Heat-bath dynamics of the paths of a 3-state Markov chain

A doubly infinite sequence of the letters a, b, c is a stationary Markov chain, whose transition matrix is [[3,1,0], [3,0,1], [1,2,1]]/4. At rate 1 each site is redrawn given all the others. Bound the generator's gap Δ in equilibrium.

All bounds are rounded outwards (lower ones down, upper ones up). The percentage width comes from the printed bounds, as does the percentage after “at least”, which is rounded down.

Minus the generator is H = Σhᵢ, with projectors hᵢ = 1 − (conditional average over site i). In each context, with a dot for that site, the odds of a:b:c are
3:1:0 in a·a
9:0:1 in b·a
3:0:2 in b·b
3:6:1 in c·a
1:0:2 in c·b
0:2:1 in c·c
Elsewhere its value is forced.
The moves connect all fillings of 4 or more sites, so only constants are invariant.

Path coupling gives Δ ≥ κ if a one-site difference between two copies always heals faster, by κ, than it spreads. The same update rule extends to forbidden configurations, so the copies may pass through those. The difference heals at rate 1, and spreads at the total variation by which it shifts a neighbour's law. When the site beyond is a, b, c, that is:
difference | left | right | worst total
a/b | 1/4, 3/10, 3/5 | 1/4, 2/5, 1 | 8/5
a/c | 3/4, 9/10, 3/10 | 9/20, 2/3, 1/3 | 47/30
b/c | 1, 3/5, 2/3 | 3/5, 4/15, 2/3 | 5/3
So κ = 1 − 5/3 = −2/3, which fails.

H² is H plus anticommutators, and only nearby ones can be negative. They obey {hᵢ,hⱼ} ≥ −c(hᵢ + hⱼ), with c the largest canonical correlation below 1 between the two sites, given the rest. The leading cases, one for each nonzero value:
context | joint weights | c²
a··a | [[27,9,0], [9,0,1], [0,0,0]] | 11/80
a··b | [[9,0,0], [3,0,2], [0,0,0]] | 18²/(9·5·12·2) = 3/10
b··a | [[27,9,0], [0,0,0], [3,6,1]] | 39/200
b··b | [[9,0,0], [0,0,0], [1,0,2]] | 18²/(9·3·10·2) = 3/5
b··c | [[0,3,0], [0,0,0], [0,2,1]] | 3²/(3·3·5·1) = 1/5
c··a | [[9,3,0], [18,0,2], [3,6,1]] | 3000x² − 1135x + 32 = 0, x = 0.348
c··b | [[3,0,0], [6,0,4], [1,0,2]] | 41/225
c··c | [[0,1,0], [0,0,2], [0,2,1]] | 5/9
So c ≤ 0.775: H² ≥ (1 − 2c)H has coefficient −11/20 and fails.

The transfer matrix on a, b, c is [[3,1,0], [3,0,1], [1,2,1]]/4. From (x − 1)(8x² − 1) = 0 its top eigenvalue is 1, with left vector (10, 3, 1) and right (1, 1, 1). So P(aa) = 15/28, P(ab) = 5/28, P(ba) = 9/56, P(bc) = 3/56, P(ca) = 1/56, P(cb) = 1/28, P(cc) = 1/56.

Upper bounds. A test function Σₓe^(ikx)uₓ gives Δ ≤ f/S, its Dirichlet form over its variance, per site. Below, [w] is 1 where the string w occurs and 0 elsewhere. For u = [b] − [c] at k = π, f sums probability × rate × |change|² over one direction of each move that contributes: a(b→a)a 15/112 × 3/4 × 1; b(c→a)a 3/224 × 9/10 × 1; b(c→a)b 3/112 × 3/5 × 1; c(b→a)a 3/112 × 3/10 × 1; c(c→a)a 1/224 × 3/10 × 1; c(c→a)b 1/112 × 1/3 × 1; c(c→b)a 1/224 × 3/5 × 4; c(c→b)c 1/224 × 2/3 × 4. S is the Fourier sum of the covariances at all distances. The best few distinct bounds from each length of string, with k the best multiple of π/2 or π/3 for each u:
u | mean | covariance at distance 0, 1, … | k | S | f | Δ ≤
[b] | 3/14 | 33/196, −9/196, 33/1568 | π | 9/28 | 767/6720 | 0.356
[c] | 1/14 | 13/196, 5/392, 13/1568 | 0 | 157/1372 | 4/105 | 0.333
[a] − [c] | 9/14 | 73/196, 6/49, 73/1568 | 0 | 1041/1372 | 1639/6720 | 0.322
[b] − [c] | 1/7 | 13/49, −9/98, 13/392 | π | 27/49 | 157/960 | 0.297
[ab] | 5/28 | 115/784, −25/784, 5/3136 | π | 25/112 | 803/6720 | 0.536
[bc] | 3/56 | 159/3136, −9/3136, 3/784 | π | 207/3136 | 209/6720 | 0.472
[abc] | 5/112 | 535/12544, −25/12544, −25/12544 | π | 565/12544 | 289/13440 | 0.478
[bcc] | 3/224 | 663/50176, −9/50176, −9/50176 | 0 | 0.0130 | 191/26880 | 0.547
Optimizing u on 2, 3, 4, 5, 6 sites (4, 9, 20, 45, 101 parameters, 0.1 s) gives Δ ≤ 0.240, 0.203, 0.1943, 0.1920, 0.1913 at k = π.

Lower bounds. Let εₘ be the least nonzero level of m consecutive terms with the worst fixed boundary. Terms more than 1 apart commute, so their products are ≥ 0, and ‖h‖ ≤ 1. Squaring the block and adding its translates, as Knabe did, then gives Δ ≥ (mεₘ − 1)/(m − 1), which no length below makes positive. A semidefinite program also finds a γ for which H² − γH splits into positive m-term pieces and positive distant products, so Δ ≥ γ.
m | largest matrix | εₘ ≥ | that boundary | unknowns in the program | γ | seconds
2 | 7 | 0.2254 | b…b | 8 | fails (≈ −0.44) | 0.02
3 | 16 | 0.0500 | b…c | 62 | 0.0316 | 0.06
4 | 36 | 0.0133 | a…c | 366 | 0.163 | 0.1
5 | 81 | 0.0152 | a…c | 1983 | 0.1864 | 3
6 | 182 | 0.0172 | a…c | – | not run | 0.06
7 | 409 | 0.0175 | a…c | – | not run | 0.3

So 0.1864 ≤ Δ ≤ 0.1913, a width of 2.6% of the upper bound. The level ε₇ ≤ 0.0176, with ≈0, <1, 2, 10, 30, 40, 18% of its energy on successive terms, lies at least 90% below Δ: the ends put it inside the bulk gap.